Local-energy lower bounds in the M = 0⁺ sector of charges −3, −2, +4 with masses 1, 4, 2 in a plane

Particles 1, 2 and 3 have charges −3, −2, +4 and masses 1, 4, 2, and move in a continuous plane, with 1/r potentials. With ħ = 1,
H = p₁²/2 + p₂²/8 + p₃²/4 − 12/r₁ − 8/r₂ + 6/r₁₂,
where r₁ and r₂ are measured from particle 3 and p₃ = −p₁ − p₂.
The M = 0⁺ sector has angular momentum 0 and even parity under reflection. Its continuum starts at E∞ = −192, the 1s energy of the pair (1, 3), whose reduced mass is 2/3. Bound the bottom E₁ of its spectrum from below without knowing any higher level, with gaps relative to the binding energy B = E∞ − E₁.

Bounds and the final range are rounded outwards (lower ends down, upper ends up). Gaps come from the printed numbers.

Barta's inequality. Take φ = exp(−S), which needn't be normalizable. Writing ψ = φf gives ⟨H⟩ = ∫ |φ|² Σᵢ|∇ᵢf|²/(2mᵢ) + ⟨Hφ/φ⟩, so E₁ is at least the infimum of the local energy Hφ/φ = V + Σᵢ(ΔᵢS − |∇ᵢS|²)/(2mᵢ). The poles of the potential V cancel if S's slope in each distance is exactly that pair's reduced mass times its attraction, divided by ½ (in a plane), here (2/3) × 12/0.5, (4/3) × 8/0.5 and −0.8 × 6/0.5. That gives S₀ = 16r₁ + (64/3)r₂ − 9.6r₁₂ and, with θᵢ the angle at particle i,
Hφ/φ = −6304/15 + 153.6 cos θ₁ + 51.2 cos θ₂ − (512/3) cos θ₃.
This is least on a straight line, since a stationary triangle would need all three cosines' coefficients to share a strict sign. With particle 1, 2 or 3 in the middle it is −2080/3, −7328/15 or −44.8, so E₁ ≥ −2080/3. Dropping the repulsion and p₃² gives −800, which is worse. From above, 126 Hylleraas terms give E₁ ≤ −255.43, which sets the scale B ≈ 63.43.

Cubic corrections. Take S = S₀ + P/(ℓ² + r₁² + r₂²) with ℓ = 0.1, where the cubic P leaves those slopes unchanged wherever two particles meet. Hφ/φ is concave in P, so the best P solves a convex problem. Its terms were dropped one at a time, always the one least missed on a sample of triangles. The table admits them in the reverse order, and gives the best bound so far:
term added | E₁ ≥ | gap/B
r₁₂² | −2080/3 | 6.9
r₂(r₁² − r₁₂²) | −524 | 4.2
r₁³ | −477 | 3.5
r₁₂³ | −473 | 3.4
r₂³ | −467 | 3.3
r₁(r₂² − r₁₂²) | −458 | 3.2
[r₁r₂(r₁ + r₂ − r₁₂) + r₁₂(r₁² + r₂²)/2] | −425 | 2.7
r₂² | −420 | 2.6
r₁² | −416 | 2.5
r₁₂(r₁² − r₂²) | −415 | 2.5
With all the terms, ℓ = 0.01 gives −523, ℓ = 0.03 gives −462, ℓ = 0.06 gives −428 and ℓ = 0.3 gives −486.

Certificates. Clearing denominators turns Hφ/φ − E into a polynomial of degree 11, and its Bernstein coefficients are checked to be nonnegative on boxes of size and shape that cover all triangles, however large. With P's coefficients rounded, which can cost a little,
P = 0.72r₁₂² − 8.3r₂(r₁² − r₁₂²) proves E₁ ≥ −527;
P = 1.1r₁₂² − 4.8r₁³ − 3.7r₂(r₁² − r₁₂²) proves E₁ ≥ −488;
P = 0.219r₂² + 1.16r₁₂² − 10.2r₁³ − 12.4r₂³ − 8.56r₁₂³ − 9.95r₁(r₂² − r₁₂²) − 12.7r₂(r₁² − r₁₂²) + 12.5[r₁r₂(r₁ + r₂ − r₁₂) + r₁₂(r₁² + r₂²)/2] proves E₁ ≥ −421. On a few triangles, the local energy of S₀ compares as follows with that for the last P, whose three parts use the unrounded slopes:
r₁, r₂, r₁₂ | Hφ/φ for S₀ | S's three slopes | V | terms linear in S | quadratic term | Hφ/φ
0.03, 0.06, 0.09 | −45 | 15.0, 18.0, 4.01 | −466.67 | 390.44 | −243.06 | −319.29
0.03, 0.15, 0.12 | −693 | 15.3, 7.38, 6.19 | −403.3 | 415.0 | −192.3 | −180.6
0.03, 0.15, 0.18 | −45 | 16.3, 8.64, 4.44 | −420 | 379 | −250 | −291
0.06, 0.03, 0.03 | −489 | 10.1, 20.6, −1.96 | −267 | 352 | −333 | −248
0.06, 0.3, 0.3 | −372 | 16.2, 6.74, 3.81 | −207 | 183 | −241 | −265
0.09, 0.12, 0.15 | −287 | 9.43, 11.8, 5.84 | −160.0 | 16.8 | −187.5 | −330.7
0.15, 0.06, 0.12 | −405 | 3.58, 20.3, 4.26 | −163 | 136 | −207 | −234
0.18, 0.24, 0.3 | −287 | 9.69, 10.9, 3.51 | −80 | −8 | −151 | −239

What holds the cubic bound down at ℓ = 0.1. The dual optimum (uncertified) is a distribution over the triangles where Hφ/φ is least. Each row merges nearby triangles and shows the heaviest:
weight | r₁, r₂, r₁₂
39% | 0.065, 0.073, 0.122
24% | 0.0251, 0.0251, ≈ 0 (flat)
14% | infinitely large, as 1.00 : 1.00 : ≈ 0 (flat)
12% | 0.0617, ≈ 0, 0.0617 (flat)
7% | infinitely large, as ≈ 0 : 1.00 : 1.00 (flat)
4% | ≈ 0, 0.0652, 0.0652 (flat)
< 1% | all others

Higher degrees. Take S = S₀ + P/(ℓ² + r₁² + r₂²)ⁿ, with P of degree 2n + 1 and ℓ from a coarse scan:
n | coefficients | ℓ | E₁ ≥ | gap/B | seconds
1 | 10 | 0.1 | −415 | 2.5 | 1
2 | 40 | 0.09 | −281.8 | 0.42 | 2
3 | 98 | 0.06 | −260.93 | 0.087 | 20
So −260.93 ≤ E₁ ≤ −255.43. The binding energy lies between 63.43 and 68.93.